Using the spin of an open shell in a 2-RDM bound: 7 electrons in 6 orbitals of the radical cation of ethenethiol with its C2–S–H7 angle at 120°

C₂H₄S⁺, the radical cation of ethenethiol (SMILES C=CS, with its heavy atoms numbered from the left), with its C2–S–H7 angle set to 120°. Bond lengths in Å: C1–C2 1.35; C2–S 1.71; S–H7 1.36. We keep 7 electrons in 6 atom-centred combinations of ROHF/cc-pVDZ orbitals of the doublet, and freeze the other 24. They are 1 = sp(S→H7), 2 = s(H7), 3 = p(C2), 4 = p(S), 5 = sp(S), 6 = p(C1).

H = Σ h_pq E_pq + ½ Σ (pq|rs)(E_pq E_rs − δ_qr E_ps), where E_pq = a_p†a_q + b_p†b_q, and a and b annihilate up and down electrons. Our bounds are for this finite model, defined by these rounded integrals, with h_pq = h_qp, (pq|rs) = (qp|rs) = (rs|pq) and all others zero. All energies are in millihartree.
h11 = −3153, h22 = −2527, h33 = −2168, h44 = −2884, h55 = −3152, h66 = −1701, h12 = −367, h15 = −220, h25 = −92, h34 = −91, h36 = −135, h46 = 11
(11|11) = 627, (11|22) = 440, (11|33) = 263, (11|44) = 471, (11|55) = 457, (11|66) = 188, (22|22) = 781, (22|33) = 195, (22|44) = 320, (22|55) = 298, (22|66) = 163, (33|33) = 621, (33|44) = 275, (33|55) = 249, (33|66) = 334, (44|44) = 484, (44|55) = 460, (44|66) = 185, (55|55) = 599, (55|66) = 165, (66|66) = 606
(12|12) = 17, (13|13) = 1, (14|14) = 48, (15|15) = 46, (24|24) = 4, (25|25) = 8, (34|34) = 4, (35|35) = 1, (36|36) = 6, (45|45) = 74
(11|12) = 31, (11|15) = 54, (11|25) = −5, (11|34) = −2, (11|36) = −1, (22|12) = 33, (22|15) = 44, (22|25) = −37, (22|34) = −3, (33|12) = −5, (33|15) = −14, (33|25) = 8, (33|34) = −5, (33|36) = −12, (33|46) = 1, (44|12) = 2, (44|15) = 22, (44|25) = 5, (44|34) = 2, (44|36) = −2, (44|46) = 1, (55|12) = −14, (55|15) = −1, (55|25) = 17, (55|34) = −4, (55|36) = −3, (55|46) = −1, (66|12) = 2, (66|15) = −4, (66|34) = −4, (66|36) = −9, (66|46) = 5
(12|15) = 11, (12|25) = −4, (12|34) = −1, (12|36) = 1, (13|14) = −3, (13|45) = −4, (14|24) = 2, (14|35) = −3, (14|45) = 29, (15|25) = −13, (15|34) = −4, (15|36) = 1, (23|45) = 1, (24|45) = 4, (25|34) = 1, (25|36) = −1, (35|45) = −5, (36|46) = −1

How cheaply can we narrow the window on the energy E of the lowest doublet, and how much comes from its spin alone? The variational 2-RDM (two-electron reduced density matrix) lower bound, or bootstrap, is a semidefinite program. Its unknowns are the one- and two-body moments (expectation values), and it minimizes ⟨H⟩ under conditions that the true state meets. The moments that it finds, the minimizer, need not be those of any state. They can be taken real, and averaged over spin rotations and the changes of orbitals' signs that leave H unchanged. For an open shell, averaging over rotations makes the program smaller but the bound weaker. We start with the sum rules ⟨N⟩ = 7, ⟨E_pq N⟩ = 7⟨E_pq⟩ and ⟨S²⟩ = ¾, and with ⟨O†O⟩ ≥ 0 for every O that removes two electrons (the P condition), adds two (Q) or moves one (G). Our plan from the start is to take the state with Sz = S in place of the average over rotations. In the first step we compare that with some cheap conditions, and then we set a target for the gap. At each later step we try further conditions, going on to larger ones, up to a limit, if none gains much. We shortlist them by their results, and from that list keep the cheapest that meets the target, or else the cheapest that gains at least three quarters as much as the best.

For orbital 1, say, α1 = a1†a1, β1 = b1†b1, α1′ = 1 − α1, S1 is its spin, and s1 projects on single occupation. A configuration lists the number of electrons in each orbital. The upper bound comes from a trial state, here the lowest doublet eigenvector, at −13060.009. Its main configurations, with their weights rounded down, are 111121 25.0%, 201121 13.6%, 110221 11.6%, 111220 8.9%, 112120 8.7%, 200221 5.6%. Numbers are computed in floating point unless they are called proved. Proved bounds are rounded outwards. Unproved energies and gains can be off by 1 in their last digit, as we round them so that they add up. Working uses the printed numbers, an expectation value given without working uses the unrounded moments, and a 0 may be a small number rounded.

Step 1. P, Q and G give −13065.737, which leaves a gap of 5.728. We show a few of the moments, rounded, in units of 10⁻⁴. We mostly pick ones that differ a lot from the trial state's, or that a test below depends on.
moment | meaning | trial state | minimizer
s3 | p(C2) singly occupied | 5959 | 6168
s6 | p(C1) singly occupied | 6555 | 6695
S1·S4 | spin correlation of sp(S→H7) and p(S) | 144 | 291
S2·S3 | spin correlation of s(H7) and p(C2) | 43 | 99
S2·S4 | spin correlation of s(H7) and p(S) | −152 | −262
E15 | an electron from sp(S) to sp(S→H7) | 68 | 75
E41² | a pair from sp(S→H7) to p(S) | −40 | −146
Against the trial state, the minimizer changes the terms of H that move no electrons by −7.00. Among the others, it saves most on moving an electron from sp(S) to sp(S→H7) (−0.59), then a pair from sp(S→H7) to p(S) (−0.51), then a pair from sp(S) to sp(S→H7) (−0.35).

In this step we search separately for inequalities that involve the total spin, and reserve up to two numbered tests for them, even if other kinds of test promise more. To find the other numbered tests, we scan thousands of simple inequalities and equations at the minimizer, and pick a few that it breaks, favouring short ones with a large estimated gain.

(1) Let T = S1 + S2, the spin of sp(S→H7) and s(H7), and R = S − T. They must couple to spin ½, so T·S = ½(S² + T² − R²) is 0 if T² = 0, and otherwise has these ranges: T² = ¾, −¼ to ¾; T² = 2, −½ to 1. So T² − T·S ≥ 0.
⟨T·R⟩ = ⟨S1·S3 + S1·S4 + S1·S5 + S1·S6 + S2·S3 + S2·S4 + S2·S5 + S2·S6⟩ = −82 + 291 + (−6) + 38 + 99 + (−262) + (−7) + 0 = 71
With T·S = T² + T·R, ⟨T² − T·S⟩ = ⟨−T·R⟩ = −71, which is impossible. The trial state gives 17.8. Mixing in 71/88.8 ≈ 80% of the trial state would repair it, so alone it can close at most that much of the gap.

(2) X = α3 + β3 + β4 + α6 + β6 − 2 takes integer values, so X(X − 1) ≥ 0.
⟨½X(X − 1)⟩ = ⟨3 − 2 α3 − 2 β3 − 2 β4 − 2 α6 − 2 β6 + α3β3 + α3β4 + β3β4 + α3α6 + β3α6 + α3β6 + β3β6 + β4α6 + β4β6 + α6β6⟩ = 30000 − 2(4625) − 2(4625) − 2(6695) − 2(3695) − 2(3695) + 1541 + 3279 + 2013 + 309 + 2108 + 2108 + 309 + 1965 + 2670 + 347 = −21, which is impossible. The trial state gives 1.7.

Erdahl's T1 condition is ⟨O†O + OO†⟩ ≥ 0 for any sum O of products of three annihilators. The three-body terms cancel.
(3) This tests the amplitude for moving an electron from p(C2) to p(C1) with the T1 operators u = a3a6b6, v = a3b3a6 and w = a3b4a6, writing (u,v) for ⟨u†v + vu†⟩.
(u,u) = ⟨α3α6β6 + α3′α6′β6′⟩ = ⟨1 − α3 − α6 − β6 + α3α6 + α3β6 + α6β6⟩ = 750
(v,v) = ⟨α3β3α6 + α3′β3′α6′⟩ = ⟨1 − α3 − β3 − α6 + α3β3 + α3α6 + β3α6⟩ = 1013
(w,w) = ⟨α3β4α6 + α3′β4′α6′⟩ = ⟨1 − α3 − β4 − α6 + α3β4 + α3α6 + β4α6⟩ = 538
(u,v) = ⟨b6†b3 − b6†b3α3 − b6†b3α6⟩ = 886
(u,w) = ⟨b6†b4 − b6†b4α3 − b6†b4α6⟩ = −531
(v,w) = ⟨−b4†b3 + b4†b3α3 + b4†b3α6⟩ = −348
For O = 6u − 4v + 3w, (O,O) = 36(750) + 16(1013) + 9(538) − 48(886) + 36(−531) − 24(−348) = −5242, which is impossible. The trial state gives 153.

T2 is like T1, but for products of a creator followed by two annihilators. Braces limit O to some orbitals. Doublet or quartet limits O to that spin. We can ask that a few orbitals have a positive reduced density matrix, with only the electron numbers and spins that the other orbitals can complete. Its higher moments are new unknowns, shared with any other condition on those orbitals. Three-positivity is ⟨O†O⟩ ≥ 0 for every O with terms of degree one and three, with the three-body moments as new unknowns.
A condition's cost is its number of Lagrange multipliers: one for an equation or inequality, and r(r + 1)/2 for each spin block with r rows, which makes 2034 for P, Q and G. Its least eigenvalue is that of its matrix at the current minimizer, in the moments' units, with a row for each distinct product of operators. Its gain is the rise in the bound when we add it and solve again. A density matrix has a row for each allowed state. Higher moments are chosen to make the least eigenvalue as large as possible, even where kept conditions share them.
Instead of averaging over rotations, we can take the member |ψ⟩ of the multiplet with Sz = S. Its up and down moments are then separate unknowns, the sum rules say that N↑ − 4, N↓ − 3 and S₊ = Σ a_p†b_p annihilate it, and each block has one change in Sz instead of one spin.
To search for good orbitals for a type of condition, we estimate the gains of many choices, solve with up to three of the most promising, and list the best. Other candidates may just take the orbitals of a numbered test. In all we solve with 17 conditions, and list 10.
condition | cost | least eigenvalue | gain
(2) alone | 1 | – | 0.350
(1) alone | 1 | – | 0.193
(1) for every choice of orbitals | 15 | – | 0.193
density matrix of {3,4,6} | 104 | −14 | 3.031
(3) for every choice of orbitals | 120 | – | 1.884
T1 on {3,4,5,6} | 220 | −112 | 3.009
density matrix of {2,3,4,6} | 846 | −4.1 | 3.541
three-positivity on {3,4,6} | 1094 | −165 | 3.029
quartet T2 on {1,2,3,4,6} | 1275 | −108 | 1.949
P, Q and G for Sz = S | 5772 | – | 4.493
Taking Sz = S gains most in this table, but we put a low cap on the others' cost. Adding all of T1 instead would gain 4.454 at a cost of 2695. As planned, we take Sz = S from now on, and the gap falls to 1.235. We set a target of 0.2.

Step 2.
moment | meaning | trial state | minimizer
s6 | p(C1) singly occupied | 6555 | 6573
α4 − β4 | spin density of p(S) | 5281 | 5251
α6 − β6 | spin density of p(C1) | 4575 | 4609
S1·S4 | spin correlation of sp(S→H7) and p(S) | 144 | 212
E43 | an electron from p(C2) to p(S) | 5913 | 5928

The negative eigenvalues of the whole T1 matrix, over spin orbitals, add up to −319 in those units, with most weight on products of the orbitals 124 (10%), 126 (6%), 346 (5%) and 123 (5%). Those of T2 add up to −1701, led by 1†12 (3%), 4†12 (3%), 2†12 (3%) and 3†12 (3%).

(4) In a doublet, the spins of p(C2) and p(S) are correlated equally along every axis, since 3 S3z S4z − S3·S4 has spin 2, which can't couple ½ to ½.
⟨3 S3z S4z − S3·S4⟩ = ⟨½ α3α4 − ½ β3α4 − ½ α3β4 + a3†b4†b3a4 + ½ β3β4⟩ = ½(4020) − ½(4433) − ½(2064) + 1230 + ½(3) = −7, which is impossible.

(5) This tests the amplitude for moving an electron from p(S) to p(C1) with the T1 operators u = a3a6b6 and v = a3a4b6.
(u,u) = ⟨α3α6β6 + α3′α6′β6′⟩ = ⟨1 − α3 − α6 − β6 + α3α6 + α3β6 + α6β6⟩ = 13
(v,v) = ⟨α3α4β6 + α3′α4′β6′⟩ = ⟨1 − α3 − α4 − β6 + α3α4 + α3β6 + α4β6⟩ = 980
(u,v) = ⟨−a6†a4 + a6†a4α3 + a6†a4β6⟩ = −131
For O = 7u + v, (O,O) = 49(13) + 980 + 14(−131) = −217, which is impossible. The trial state gives 14.5.

Three sets in braces give the orbitals for each of O's three factors. Spin-resolved P, Q and G count only the part of O|ψ⟩ whose spin equals its Sz = M ≥ 0. With O′ = [S₊, O] and O″ = [S₊, O′], its squared norm is ⟨O†O⟩ − ⟨O′†O′⟩/(2M + 2) + ⟨O″†O″⟩/(2(2M + 2)(2M + 3)). The quadrupole sum rules say that all two-body operators of spin 2 have zero expectation in a doublet. A triangle inequality says that the probabilities of an occupation pattern on three spin orbitals and of its opposite have a nonnegative sum.
We solve with 15 conditions, and list 11.
condition | cost | least eigenvalue | gain
(5) with any coefficients | 3 | −4.4 | 0.055
T1 on {3}{6}{4,6} | 22 | −4.4 | 0.063
T2 on {1,2} | 116 | 0.47 | 0.000
quadrupole sum rules | 120 | – | 0.160
T1 on {1,2,4,5} | 620 | −12 | 0.354
spin-resolved Q | 786 | −15 | 0.069
spin-resolved P | 786 | −3.0 | 0.015
all triangle inequalities | 880 | −1.5 | 0.007
T1 on {2,4,5}{2,4,5}{1,4,5,6} | 1178 | −12 | 0.353
T2 on {1,2,5}†{4,6}{3,4,6} | 1212 | −15 | 0.171
spin-resolved G | 3294 | −20 | 0.272
We keep T1 on {1,2,4,5}, and the gap falls to 0.881.

Step 3. The unit is now 10⁻⁵.
moment | meaning | trial state | minimizer
s6 | p(C1) singly occupied | 65555 | 65693
α1 − β1 | spin density of sp(S→H7) | 1962 | 2136
α4 − β4 | spin density of p(S) | 52815 | 52589
S2·S3 | spin correlation of s(H7) and p(C2) | 426 | 882
E43 | an electron from p(C2) to p(S) | 59130 | 59282

The negative eigenvalues of T1 add up to −2468, led by 126 (7%), 346 (6%), 124 (6%) and 123 (6%). Those of T2 add up to −13015, led by 2†12 (3%), 1†12 (3%), 4†12 (3%) and 3†12 (3%).

(6) This tests the amplitude for moving a pair from p(S) to p(C1) with the T1 operators u = a3a6b6 and v = a3a4b4.
(u,u) = ⟨α3α6β6 + α3′α6′β6′⟩ = ⟨1 − α3 − α6 − β6 + α3α6 + α3β6 + α6β6⟩ = 138
(v,v) = ⟨α3α4β4 + α3′α4′β4′⟩ = ⟨1 − α3 − α4 − β4 + α3α4 + α3β4 + α4β4⟩ = 15347
(u,v) = ⟨a6†b6†b4a4⟩ = −1613
For O = 9u + v, (O,O) = 81(138) + 15347 + 18(−1613) = −2509, which is impossible. The trial state gives 398.

(7) In a doublet, the spins of p(C2) and p(C1) are correlated equally along every axis, since S3·S6 − 3 S3z S6z has spin 2, which can't couple ½ to ½.
⟨S3·S6 − 3 S3z S6z⟩ = ⟨−½ α3α6 + ½ β3α6 + ½ α3β6 − a3†b6†b3a6 − ½ β3β6⟩ = −½(6723) + ½(30550) + ½(10023) − 16946 − ½(12) = −27, which is impossible.

We solve with 19 conditions, and list 12.
condition | cost | least eigenvalue | gain
(6) alone | 1 | – | 0.027
T1 on {3,4,6} | 92 | −48 | 0.059
T2 on {1,2} | 116 | 26 | 0.000
quadrupole sum rules | 120 | – | 0.088
T1 on {6}{1,3,4}{2,3,6} | 410 | −54 | 0.070
T2 on {3,4}†{3,6}{3,4,6} | 548 | −31 | 0.018
T1 on {3,4,5,6} | 620 | −58 | 0.094
spin-resolved Q | 786 | −90 | 0.043
spin-resolved P | 786 | −15 | 0.008
T1 on {1,2,3,4,6} | 2660 | −116 | 0.231
spin-resolved G | 3294 | −186 | 0.162
T2 on {1,2,3,4,5,6}†{2}{1,3,4} | 3312 | −67 | 0.081
We keep T1 on {1,2,3,4,6}, and the gap falls to 0.650.

Step 4. The unit is now 10⁻⁴.
moment | meaning | trial state | minimizer
α4 − β4 | spin density of p(S) | 5281 | 5272
α6 − β6 | spin density of p(C1) | 4575 | 4589
S1·S2 | spin correlation of sp(S→H7) and s(H7) | −4299 | −4305
S2·S3 | spin correlation of s(H7) and p(C2) | 43 | 74
E43 | an electron from p(C2) to p(S) | 5913 | 5923
Against the trial state, the minimizer changes the terms of H that move no electrons by −0.13. Among the others, it saves most on moving an electron from p(C2) to p(S) (−0.21), then an electron from sp(S) to sp(S→H7) (−0.15), then a pair from sp(S) to sp(S→H7) (−0.12).

The negative eigenvalues of T1 add up to −74, led by 124 (8%), 356 (6%), 125 (5%) and 346 (5%). Those of T2 add up to −555, led by 1†12 (3%), 2†12 (3%), 5†12 (2%) and 2†24 (2%).

(8) This tests the amplitude for moving an electron from sp(S→H7) to s(H7) with the T2 operators u = a1†b1b2, v = a2†b1b2, w = a5†b2b5 and x = a4†b2b4.
(u,u) = ⟨α1′β1β2 + α1β1′β2′⟩ = ⟨α1 − α1β1 − α1β2 + β1β2⟩ = 9
(v,v) = ⟨β1α2′β2 + β1′α2β2′⟩ = ⟨α2 − β1α2 + β1β2 − α2β2⟩ = 7
(w,w) = ⟨β2α5′β5 + β2′α5β5′⟩ = ⟨β5′ + β2α5′ − β2β5′ − α5′β5′⟩ = 3
(x,x) = ⟨β2α4′β4 + β2′α4β4′⟩ = ⟨α4 − β2α4 + β2β4 − α4β4⟩ = 3531
(u,v) = ⟨a2†a1 − a2†a1β1 − a2†a1β2⟩ = 3
(u,w) = ⟨a1†b5†b1a5⟩ = 2
(u,x) = ⟨a1†b4†b1a4⟩ = −112
(v,w) = ⟨a2†b5†b1a5⟩ = 1
(v,x) = ⟨a2†b4†b1a4⟩ = 96
(w,x) = ⟨−a4†b5†b4a5⟩ = −1
For O = 17u − 17v − 6w + x, (O,O) = 289(9) + 289(7) + 36(3) + 3531 − 578(3) − 204(2) + 34(−112) + 204(1) − 34(96) − 12(−1) = −735, which is impossible. The trial state gives 765.

(9) In a doublet, the spins of sp(S→H7) and p(C1) are correlated equally along every axis, since 3 S1z S6z − S1·S6 has spin 2, which can't couple ½ to ½.
⟨3 S1z S6z − S1·S6⟩ = ⟨½ α1α6 − ½ β1α6 − ½ α1β6 + a1†b6†b1a6 + ½ β1β6⟩ = ½(3559) − ½(3481) − ½(858) + (−36) + ½(808) = −22, which is impossible.

We solve with 12 conditions, and list 9.
condition | cost | least eigenvalue | gain
(8) with any coefficients | 10 | −1.2 | 0.009
quadrupole sum rules | 120 | – | 0.060
T1 on {3}{1,4,5,6}{1,3,4,5,6} | 744 | −1.8 | 0.026
spin-resolved P | 786 | −0.29 | 0.002
spin-resolved Q | 786 | −5.2 | 0.021
T2 on {1,2,4} | 1422 | −1.4 | 0.023
T2 on {1,2,4,5}†{2}{1,4,5} | 1488 | −1.3 | 0.027
spin-resolved G | 3294 | −6.8 | 0.072
T2 on {1,2,5}†{3,4}{1,2,5} | 3312 | −6.3 | 0.228
We keep T2 on {1,2,5}†{3,4}{1,2,5}, and the gap falls to 0.422.

Step 5.
moment | meaning | trial state | minimizer
α1 − β1 | spin density of sp(S→H7) | 196 | 214
α2 − β2 | spin density of s(H7) | −184 | −197
S1·S4 | spin correlation of sp(S→H7) and p(S) | 144 | 157
S2·S4 | spin correlation of s(H7) and p(S) | −152 | −166
E43 | an electron from p(C2) to p(S) | 5913 | 5918

The negative eigenvalues of T1 add up to −68, led by 356 (9%), 125 (8%), 346 (8%) and 335 (6%). Those of T2 add up to −399, led by 5†12 (3%), 3†34 (2%), 4†36 (2%) and 1†12 (2%).

We solve with 14 conditions, and list 11.
condition | cost | least eigenvalue | gain
quadrupole sum rules | 120 | – | 0.035
spin-resolved Q | 786 | −2.1 | 0.010
spin-resolved P | 786 | −0.29 | 0.002
all triangle inequalities | 880 | 0.29 | 0.000
T2 on {3,4,6} | 1422 | −1.7 | 0.008
T1 on {1,3,4,5,6} | 2660 | −2.0 | 0.047
spin-resolved G | 3294 | −15 | 0.041
T1 on {1,3}{2,4,5}{1,2,3,4,6} | 3320 | −2.5 | 0.024
T2 on {1,2,3,4,5}†{3,4}{2,3,4,6} | 7960 | −2.4 | 0.037
T2 on {1,2,4,5} | 8432 | −2.4 | 0.034
all of T1 | 8610 | −5.5 | 0.180
We keep all of T1, and the gap falls to 0.242.

Step 6. The unit is now 10⁻⁵.
moment | meaning | trial state | minimizer
α1 − β1 | spin density of sp(S→H7) | 1962 | 2045
α2 − β2 | spin density of s(H7) | −1841 | −1911
S1·S3 | spin correlation of sp(S→H7) and p(C2) | −458 | −537
S2·S3 | spin correlation of s(H7) and p(C2) | 426 | 501
E15 | an electron from sp(S) to sp(S→H7) | 675 | 688

The whole T1 matrix has hardly any negative part. The negative eigenvalues of T2 add up to −1323, led by 5†12 (4%), 1†12 (4%), 2†12 (3%) and 1†25 (3%).

T2′ extends T2 by letting each of its two squares add its own single annihilators, on any of the same orbitals, to O.
We solve with 13 conditions, and list 11.
condition | cost | least eigenvalue | gain
quadrupole sum rules | 120 | – | 0.015
density matrix of {3,4,6} | 218 | – | 0.004
T1 on {1,2,3,4} | 620 | 18 | 0.000
spin-resolved P | 786 | −0.51 | 0.001
spin-resolved Q | 786 | −4.5 | 0.005
all triangle inequalities | 880 | 4.3 | 0.000
spin-resolved G | 3294 | −41 | 0.015
T2 on {1,2,4,5} | 8432 | −11 | 0.009
T2 on {1,2,3,4,5,6}†{1,2,4,5}{1,2,4,5} | 18888 | −13 | 0.038
T2′ on {1,2,3,4,5} | 36960 | −48 | 0.166
T2′ on {1,2,4,5}†{1,2,3,4,5}{1,2,3,4,5,6} | 48816 | −46 | 0.169
We keep T2′ on {1,2,3,4,5}, and the gap falls to 0.076.

That meets the target. All three spin-resolved conditions and the quadrupole sum rules, in place of our additions, would leave 0.842. Leaving out each addition in turn would lose 0.000, 0.000, 0.000, 0.042 and 0.166. So all of T1, the costliest that the target can spare, could now be dropped, which would save 8610 and leave a gap of 0.118. For comparison, P, Q and G for Sz = S would leave 0.346 with all of T1 at a cost of 8610, or 0.010 with all of T2′ at a cost of 109632.

For the conditions that we kept, the Lagrange multipliers write H as a constant plus terms with nonnegative expectation values (a sum-of-squares certificate, too long to print). Rounding them and the trial state, checking in exact arithmetic and rounding the result outwards proves −13060.086 ≤ E ≤ −13060.009.
Evaluating the certificate in the trial state shows where the remaining gap is, rounded so as to add up: 0.002 in P, 0.004 in Q, 0.022 in G, 0.023 in all of T1 and 0.025 in T2′ on {1,2,3,4,5}. The other conditions have under 0.001 each.